Order of two Bloch levels at Γ in an orthorhombic lattice with space group P2₁2₁2₁

A particle in the infinite continuum has H = −∇² + V, with

V = −0.8 C₁ − 0.8 C₂ − C₃ − 0.6 C₄
C₁ = sin x cos y
C₂ = sin y cos z
C₃ = cos x sin z
C₄ = sin 2y sin z

The coordinates are the phases bᵢ·r of the cell's reciprocal basis, so ∇² = ∂x² + 0.75∂y² + 1.25∂z², with energies in units of ħ²b₁²/2m. Reciprocal vectors G = (h, j, l) have integer entries, and |G|² = h² + 0.75j² + 1.25l².

At Bloch vector k = (0, 0, 0), sector A is even under (x, y, z) → (−x + π, −y, z + π), and odd under (−x, y + π, −z + π). Sector B is odd under (−x + π, −y, z + π) and (−x, y + π, −z + π). Bound their lowest levels, E_A and E_B, and Δ = E_B − E_A.

Bounds are rounded outwards (lower ones down, upper ones up). Percentages, and bounds on Δ for this V, come from the printed numbers.

Term by term V ≥ −(0.8×1 + 0.8×1 + 1×1 + 0.6×1) = −3.2, and subdividing the cell proves V ≥ v = −1.86.

Sector A has symmetrized waves of kinetic energy 0.75, 1, 1.75, …, of which eleven are needed.

function | kinetic energy t | mean square
f₁ = cos y | 0.75 | 1/2
f₂ = sin x | 1 | 1/2
f₃ = sin y sin z | 2 | 1/4
f₄ = sin x sin y cos z | 3 | 1/8
f₅ = cos x cos y sin z | 3 | 1/8
f₆ = sin x cos 2y | 4 | 1/4
f₇ = sin 2y cos z | 4.25 | 1/4
f₈ = cos 2x cos y | 4.75 | 1/4
f₉ = sin 2x sin z | 5.25 | 1/4
f₁₀ = sin x sin 2y sin z | 5.25 | 1/8
f₁₁ = sin 3y sin z | 8 | 1/4

C₁f₁ = (1/2) f₂ + (1/2) f₆
C₂f₁ = (1/2) f₇
C₃f₁ = f₅
C₄f₁ = (1/2) f₃ + (1/2) f₁₁
Vf₁ = −0.4 f₂ − 0.3 f₃ − f₅ − 0.4 f₆ − 0.4 f₇ − 0.3 f₁₁
C₁f₂ = (1/2) f₁ − (1/2) f₈
C₂f₂ = f₄
C₃f₂ = (1/2) f₉
C₄f₂ = f₁₀
Vf₂ = −0.4 f₁ − 0.8 f₄ + 0.4 f₈ − 0.5 f₉ − 0.6 f₁₀

So f₁ has energy θ = 0.75, and squared couplings (after normalization) w₂ = 0.4² = 0.16, w₃ = 0.3²/2 = 0.045, w₅ = 1²/4 = 0.25, w₆ = 0.4²/2 = 0.08, w₇ = 0.4²/2 = 0.08 and w₁₁ = 0.3²/2 = 0.045. Orthogonal to f₁ and f₂, H ≥ t + v ≥ 1.75 − 1.86 = −0.11. So E = −0.12 is a lower bound if the Schur complement of H − E on f₁ and f₂ is nonnegative. Each other function lowers that by at most the product of its couplings over t + v − E, which leaves 1/2 × [[a, b], [b, c]], with
a = 0.87 − 0.045/0.26 − 0.25/1.26 − 0.08/2.26 − 0.08/2.51 − 0.045/6.26 ≥ 0.424
c = 1.12 − 0.16/1.26 − 0.08/3.01 − 0.215/3.51 ≥ 0.905
b = −0.4
As a > 0 and ac ≥ b², E_A ≥ −0.12. From above, f₁ + u f₂ has energy (0.75 − 0.8 u + u²)/(1 + u²), and u = 0.74 gives E_A ≤ 0.46.

Sector B starts at t = 0.75, 1.25, 1.75, …, of which eleven are needed.

function | t | mean square
g₁ = sin y | 0.75 | 1/2
g₂ = cos z | 1.25 | 1/2
g₃ = cos y sin z | 2 | 1/4
g₄ = cos x sin y sin z | 3 | 1/8
g₅ = sin x cos y cos z | 3 | 1/8
g₆ = sin x sin 2y | 4 | 1/4
g₇ = cos 2y cos z | 4.25 | 1/4
g₈ = sin y cos 2z | 5.75 | 1/4
g₉ = cos x sin 2z | 6 | 1/4
g₁₀ = cos 3y sin z | 8 | 1/4
g₁₁ = sin 2y sin 2z | 8 | 1/4

C₁g₁ = (1/2) g₆
C₂g₁ = (1/2) g₂ − (1/2) g₇
C₃g₁ = g₄
C₄g₁ = (1/2) g₃ − (1/2) g₁₀
Vg₁ = −0.4 g₂ − 0.3 g₃ − g₄ − 0.4 g₆ + 0.4 g₇ + 0.3 g₁₀
C₁g₂ = g₅
C₂g₂ = (1/2) g₁ + (1/2) g₈
C₃g₂ = (1/2) g₉
C₄g₂ = (1/2) g₁₁
Vg₂ = −0.4 g₁ − 0.8 g₅ − 0.4 g₈ − 0.5 g₉ − 0.3 g₁₁

Here θ = 0.75, and w₂ = 0.4² = 0.16, w₃ = 0.3²/2 = 0.045, w₄ = 1²/4 = 0.25, w₆ = 0.4²/2 = 0.08, w₇ = 0.4²/2 = 0.08 and w₁₀ = 0.3²/2 = 0.045. Keeping g₁ and g₂, with E = −0.12 below 1.75 − 1.86:
a = 0.87 − 0.045/0.26 − 0.25/1.26 − 0.08/2.26 − 0.08/2.51 − 0.045/6.26 ≥ 0.424
c = 1.37 − 0.16/1.26 − 0.08/4.01 − 0.125/4.26 − 0.045/6.26 ≥ 1.186
b = −0.4
As a > 0 and ac ≥ b², E_B ≥ −0.12. From above, g₁ + u g₂ has energy (0.75 − 0.8 u + 1.25 u²)/(1 + u²), and u = 0.55 gives E_B ≤ 0.53.

So far −0.58 ≤ Δ ≤ 0.65, which leaves the order open. Now let P project on a sector's n functions of least kinetic energy, listed above or not. Ritz's upper bound ignores the rest. Schur's lower bound keeps the couplings to them, but lowers V to −1.86 among them. Aronszajn's lowers W = V + 1.86 ≥ 0 to WP(PWP)⁻¹PW, and also bounds the second level, which Temple's inequality needs.

sector | n | Ritz (upper) | Schur | Aronszajn | Temple | (upper − best lower)/splitting | time
A | 1 | 0.75 | −0.97 | −0.88 | no bound | 2509% | 2 ms
A | 3 | 0.46 | −0.16 | 0.02 | no bound | 677% | 2 ms
A | 7 | 0.349 | 0.252 | 0.259 | −0.045 | 139% | 3 ms
A | 18 | 0.2975 | 0.2877 | 0.2882 | 0.2236 | 14% | 4 ms
A | 40 | 0.29019 | 0.28986 | 0.28987 | 0.28562 | 0.49% | 6 ms
A | 88 | 0.2899070 | 0.2899048 | 0.2899049 | 0.2898522 | 0.0032% | 15 ms
A | 195 | 0.28990507 | 0.28990506 | 0.28990505 | 0.28990487 | 1.5×10⁻⁵% | 68 ms
B | 1 | 0.75 | −0.74 | −0.65 | no bound | 2155% | 2 ms
B | 3 | 0.53 | −0.13 | 0.03 | no bound | 770% | 3 ms
B | 7 | 0.408 | 0.315 | 0.323 | 0.067 | 131% | 4 ms
B | 18 | 0.365 | 0.352 | 0.352 | 0.274 | 20% | 5 ms
B | 40 | 0.35522 | 0.35482 | 0.35483 | 0.35003 | 0.60% | 8 ms
B | 88 | 0.3548813 | 0.3548759 | 0.3548760 | 0.3547608 | 0.0082% | 18 ms
B | 195 | 0.35487640 | 0.35487638 | 0.35487638 | 0.35487609 | 3.1×10⁻⁵% | 66 ms

Hence 0.06497131 ≤ Δ ≤ 0.06497134, and A is lower. Among all the levels at this k (uncertified), E_A is band 2 and E_B is band 3.

First-order perturbation theory gives Δ = 0, missing the splitting. Second order gives 0.75 − 0.16/0.25 − 0.045/1.25 − 0.25/2.25 − 0.08/3.25 − 0.08/3.5 − 0.045/7.25 ≈ −0.0908 for A, which is provably too low, by about 586% of |Δ|. For B it gives 0.75 − 0.16/0.5 − 0.045/1.25 − 0.25/2.25 − 0.08/3.25 − 0.08/3.5 − 0.045/7.25 ≈ 0.2292, which is provably too low, by about 193% of |Δ|.

By Hellmann–Feynman, ⟨C⟩ is a level's slope in that term's amplitude. Every term has mean 0 in f₁ and g₁. The means in the converged states are uncertified, and the last column is proved.

term | mean in state A | in state B | Δ without the term
C₁ | 0.49 | 0.08 | [−0.176, −0.175]
C₂ | 0.08 | 0.42 | [0.234, 0.235]
C₃ | 0.16 | 0.18 | [0.0768, 0.0769]
C₄ | 0.13 | 0.13 | [0.0666, 0.0667]

Removing C₁ reverses the order.